Building a superpotential for a donor with a Gaussian central cell, one function at a time

In the continuum in three dimensions, H = −½∇² + V(r) in atomic units, with V(r) = −1/r − 0.5e^(−0.25r²). Bound the lowest level E with ℓ = 0 and with ℓ = 1 by factorizing H. Errors are relative to the binding energy.

Bounds are rounded outwards (lower ones down, upper ones up). Errors come from the printed numbers, unless stated otherwise.

For ℓ = 0 and any φ(r), let A = d/dr − 1/r + φ. On reduced radial functions H = ½A†A + L, where L = V + ½(φ′ + 2φ/r − φ²), so E ≥ inf L (Barta), as A†A ≥ 0. If the solution of Au = 0 has a finite norm and energy, it gives the upper bound ⟨L⟩. Maximizing inf L is a convex problem. Of 27 candidate terms, each step adds the one that does best and can be rounded and proved in interval arithmetic, with near ties going to the shorter formula. A few of the others, picked by rank, are compared with it, using unrounded and uncertified optima. The tables give each step's bounds, L at a few radii, and the time to round and prove the lower bound. Errors are measured from the middle of the node count's interval.

1. Alone, a constant leaves an error of 11%. Using 1/(5 + r) instead would make it 2.2 times as large, and using e^(−0.2r) instead would make it 2.4 times as large. With φ = 1.1, L = 0.1/r − 0.605 − 0.5e^(−0.25r²) ≥ −0.907, tightest at r ≈ 0.78. Here u = r exp(−1.1r).
2. Adding r e^(−0.04r²) removes 87% of the error. That gain would be 87% as large with r e^(−0.2r), 67% with e^(−0.5r) and under 1% with 1/r. With φ = 1 + 0.16r e^(−0.04r²), L = −0.5 + 0.24e^(−0.04r²) − 0.16r e^(−0.04r²) − 0.0064r²e^(−0.04r²) − 0.0128r²e^(−0.08r²) − 0.5e^(−0.25r²) ≥ −0.832, tightest at r ≈ 0.99 and 4.0. Here u = r exp(2e^(−0.04r²) − r).
3. Adding 1/(5 + r) removes 72% of the error. That gain would be 33% as large with e^(−5r), 27% with 1/r and 22% with r/(25 + r²). With φ = −0.2 + 0.365r e^(−0.04r²) + 6/(5 + r), L = −1.2/r − 0.02 + 0.5475e^(−0.04r²) + 0.073r e^(−0.04r²) − 0.0146r²e^(−0.04r²) + 6/(r(5 + r)) + 1.2/(5 + r) − 0.0666125r²e^(−0.08r²) − 2.19r e^(−0.04r²)/(5 + r) − 21/(5 + r)² − 0.5e^(−0.25r²) ≥ −0.8239, tightest at r ≈ 0.73.
4. Adding r/√(4 + r²) removes 63% of the error. That gain would be 98% as large with r e^(−0.25r²). With φ = −0.8 + 0.41r e^(−0.04r²) + 9.004/(5 + r) + 0.1283r/√(4 + r²), φ′ = 0.0164(25 − 2r²)e^(−0.04r²) − 9.004/(5 + r)² + 0.5132/(4 + r²)^(3/2) and L ≥ −0.8219, tightest at r ≈ 0.88 and 2.3.
5. Adding r/(4 + r²) removes 68% of the error. That gain would be 78% as large with r/√(1 + r²). With φ = −0.8 + 0.13r e^(−0.04r²) + 9.007/(5 + r) + 1.1095r/√(4 + r²) − 0.8457r/(4 + r²), φ′ = 0.0052(25 − 2r²)e^(−0.04r²) − 9.007/(5 + r)² + 4.438/(4 + r²)^(3/2) + 0.8457(2 + r)(r − 2)/(4 + r²)² and L ≥ −0.8211, tightest at r ≈ 0.38, 1.2 and 2.8.

A validated node count gives −0.82072663 < E < −0.82072662.
step | lower | error | upper | error | L(0.1) | L(0.57) | L(1.1) | L(1.9) | L(4) | time
1 | −0.907 | 11% | −0.8129 | 0.95% | −0.104 | −0.891 | −0.884 | −0.755 | −0.589 | 5 ms
2 | −0.832 | 1.4% | −0.820705 | 0.0026% | −0.775 | −0.820 | −0.830 | −0.813 | −0.831 | 20 ms
3 | −0.8239 | 0.39% | u ∉ L² | – | −0.8153 | −0.8234 | −0.8220 | −0.8177 | −0.7785 | 50 ms
4 | −0.8219 | 0.14% | u ∉ L² | – | −0.8193 | −0.8217 | −0.8218 | −0.8214 | −0.7433 | 0.1 s
5 | −0.8211 | 0.045% | −0.8207168 | 0.0012% | −0.81515 | −0.82096 | −0.82107 | −0.82046 | −0.8050 | 0.2 s

Refitting without one term multiplies the final unrounded error by 8.8 (a constant), 2.4 (r e^(−0.04r²)), 20 (1/(5 + r)), 3.5 (r/√(4 + r²)) and 3.1 (r/(4 + r²)). At step 5 the dual optimum (uncertified), the lowest-energy distribution that these terms can't rule out, puts probabilities 0.237, 0.642 and 0.121 at r ≈ 0.383, 1.25 and 2.82. Its ⟨r⟩ ≈ 1.23 and ⟨V⟩ ≈ −1.52 compare with the true 1.23 and −1.52.

For ℓ = 1, L = V + ½(φ′ + 4φ/r − φ²).

1. Alone, 1/(10 + r) leaves an error of 24%. Using e^(−0.1r) instead would make it 1.2 times as large, and using a constant instead would make it 1.7 times as large. With φ = 11/(10 + r), L = −1/r + 22/(r(10 + r)) − 66/(10 + r)² − 0.5e^(−0.25r²) ≥ −0.228, tightest at r ≈ 2.2. Here u = r² (10 + r)⁻¹¹.
2. Adding e^(−r) removes 69% of the error. That gain would be 93% as large with 1/(1 + r). With φ = 10.97/(10 + r) − 0.59e^(−r), L = −1/r + 21.94/(r(10 + r)) − 65.65545/(10 + r)² − 1.18e^(−r)/r + 0.295e^(−r) + 6.4723e^(−r)/(10 + r) − 0.5e^(−0.25r²) − 0.17405e^(−2r) ≥ −0.198, tightest at r ≈ 2.2 and 5.0. Here u = r² (10 + r)^(−10.97) exp(−0.59e^(−r)).
3. Adding 1/√r removes 69% of the error. That gain would be 92% as large with 1/r. With φ = 4/(10 + r) − 1.75e^(−r) + 0.974/√r, L = 1.7045/r^(3/2) − 1.474338/r + 8/(r(10 + r)) − 3.896/(√r (10 + r)) − 10/(10 + r)² − 3.5e^(−r)/r + 1.7045e^(−r)/√r + 0.875e^(−r) + 7e^(−r)/(10 + r) − 0.5e^(−0.25r²) − 1.53125e^(−2r) ≥ −0.1887, tightest at r ≈ 2.1 and 4.5.

A validated node count gives −0.184493 < E < −0.184492.
step | lower | error | upper | error | L(0.7) | L(1.8) | L(3.1) | L(5) | L(9) | time
1 | −0.228 | 24% | −0.1750 | 5.1% | 0.490 | −0.216 | −0.211 | −0.201 | −0.165 | 10 ms
2 | −0.198 | 7.3% | −0.1833 | 0.65% | 0.052 | −0.190 | −0.192 | −0.197 | −0.165 | 40 ms
3 | −0.1887 | 2.3% | −0.18396 | 0.29% | −0.1821 | −0.1875 | −0.1856 | −0.1879 | −0.1498 | 50 ms

At step 3 the dual optimum (uncertified), the lowest-energy distribution that these terms can't rule out, puts probabilities 0.033, 0.454 and 0.513 at r ≈ 0.757, 2.08 and 4.60. Its ⟨r⟩ ≈ 3.33 and ⟨V⟩ ≈ −0.466 compare with the true 3.37 and −0.468.

These factorizations alone put the excitation energy between 0.6320 and 0.6372.